(s + d)⊗h pseudo-Jahn–Teller model with anharmonicity: seventh level of a sector

A level |s⟩ (σz = −1) and five degenerate levels |i⟩ (σz = +1) are mixed by five degenerate vibrations aᵢ. Their number of quanta, N = Σaᵢ†aᵢ, has no cut-off, and in units of one quantum
H = N + 0.25σz + 0.5N(N − 1) + 0.2Σᵢ(|s⟩⟨i| + |i⟩⟨s|)(aᵢ + aᵢ†).
Enclose the seventh-lowest eigenvalue E among the states that H connects to |s⟩ with no quanta.

Bounds are rounded outwards (lower ones down, upper ones up). Gaps and percentage errors come from the printed numbers.

Rotations and reflections leave one state for each N: (Σaᵢ†²)ʲ on the starting state for N = 2j, and Σaᵢ†|i⟩⟨s| on that for N = 2j+1. Raising an |s⟩ state gives Σaᵢaᵢ† = N + 5 as the squared norm, and lowering it gives N. In this chain d(n) = ⟨n|H|n⟩ and β(n) = ⟨n−1|H|n⟩², counting sites from 0.
d(2j) = 2j − 0.25 + 0.5(2j)(2j−1) = 2j² + j − 0.25, β(2j) = 0.04(2j).
d(2j+1) = (2j+1) + 0.25 + 0.5(2j+1)(2j) = 2j² + 3j + 1.25, β(2j+1) = 0.04(2j+5).
Thus d = −0.25, 1.25, 2.75, 6.25, 9.75, 15.25, 20.75, 28.25, … and β = 0, 0.2, 0.08, 0.28, 0.16, 0.36, 0.24, 0.44, ….

For any weight q > 0, a link can lower the energy by at most qψ(n)² + (β/q)ψ(n−1)², by a completed square. So H ≥ diag R, with R(n) = d(n) − q(n) − β(n+1)/q(n+1) and q(0) = 0. For the tail, q(2j) = 1.6(2j) and q(2j+1) = 0.64(2j+5) give
R(2j) = 2j² + j − 0.25 − 1.6(2j) − 0.0625 = 2j² − 2.2j − 0.3125,
R(2j+1) = 2j² + 3j + 1.25 − 0.64(2j+5) − 0.025 = 2j² + 1.72j − 1.975.
Beyond site 9, R(n) ≥ R(10) = 38.6875 ≥ x = 20.735, so there the pivots of H − x, eliminated inwards by p(n) = d(n) − x − β(n+1)/p(n+1), are at least q(n). From q(10) = 16, rounding down:
p(9): 24.515 − 0.4/16 → 24.49
p(8): 15.015 − 0.52/24.49 → 14.993
p(7): 7.515 − 0.32/14.993 → 7.493
p(6): 0.015 − 0.44/7.493 → −0.044
p(5): −5.485 + 0.24/0.044 → −0.031
p(4): −10.985 + 0.36/0.031 → 0.627
p(3): −14.485 − 0.16/0.627 → −14.741
p(2): −17.985 + 0.28/14.741 → −17.967
p(1): −19.485 + 0.08/17.967 → −19.481
p(0): −20.985 + 0.2/19.481 → −20.975
With six negative pivots, Sylvester's law of inertia allows at most six levels below x, so E ≥ 20.735.

Cutting the chain after site 9 can only raise each level (Ritz). At x = 20.737, rounding up:
p(9): 24.513 → 24.513
p(8): 15.013 − 0.52/24.513 → 14.992
p(7): 7.513 − 0.32/14.992 → 7.492
p(6): 0.013 − 0.44/7.492 → −0.045
p(5): −5.487 + 0.24/0.045 → −0.153
p(4): −10.987 + 0.36/0.153 → −8.634
p(3): −14.487 + 0.16/8.634 → −14.468
p(2): −17.987 + 0.28/14.468 → −17.967
p(1): −19.487 + 0.08/17.967 → −19.482
p(0): −20.987 + 0.2/19.482 → −20.976
Seven are negative, so E < 20.737.

Likewise, with more digits and enough sites to converge, for levels 1 to 8:
level | uncoupled | lower | upper
1 | −0.25 | −0.3751 | −0.3750
2 | 1.25 | 1.3192 | 1.3193
3 | 2.75 | 2.7267 | 2.7268
4 | 6.25 | 6.2829 | 6.2830
5 | 9.75 | 9.7310 | 9.7311
6 | 15.25 | 15.2713 | 15.2714
7 | 20.75 | 20.7352 | 20.7353
8 | 28.25 | 28.2657 | 28.2658
Levels 2 and 3 stay at least 1.40 apart.

Levels 6 to 8 have the mean spacing D ≈ 6.50. Each row is a separate certificate, whose pivots keep more digits than the worked ones.
last site kept | lower (pivots) | upper (chain cut there) | gap/D | time
6 | 20.731 | 20.794 | 0.0097 | 3 ms
7 | 20.73526 | 20.73547 | 3.2e-5 | 3 ms
8 | 20.73529744 | 20.73529814 | 1.1e-7 | 3 ms
9 | 20.7352978998 | 20.7352979001 | 4.6e-11 | 4 ms

The uncertified eigenvector's largest weight is 98% on site 6, with ⟨N⟩ ≈ 6.00 and ⟨σz⟩ ≈ −0.969. Second-order perturbation theory about site 6 gives 20.75 + 0.24/5.5 − 0.44/7.5 ≈ 20.73497, which is too low by 0.0050% of D.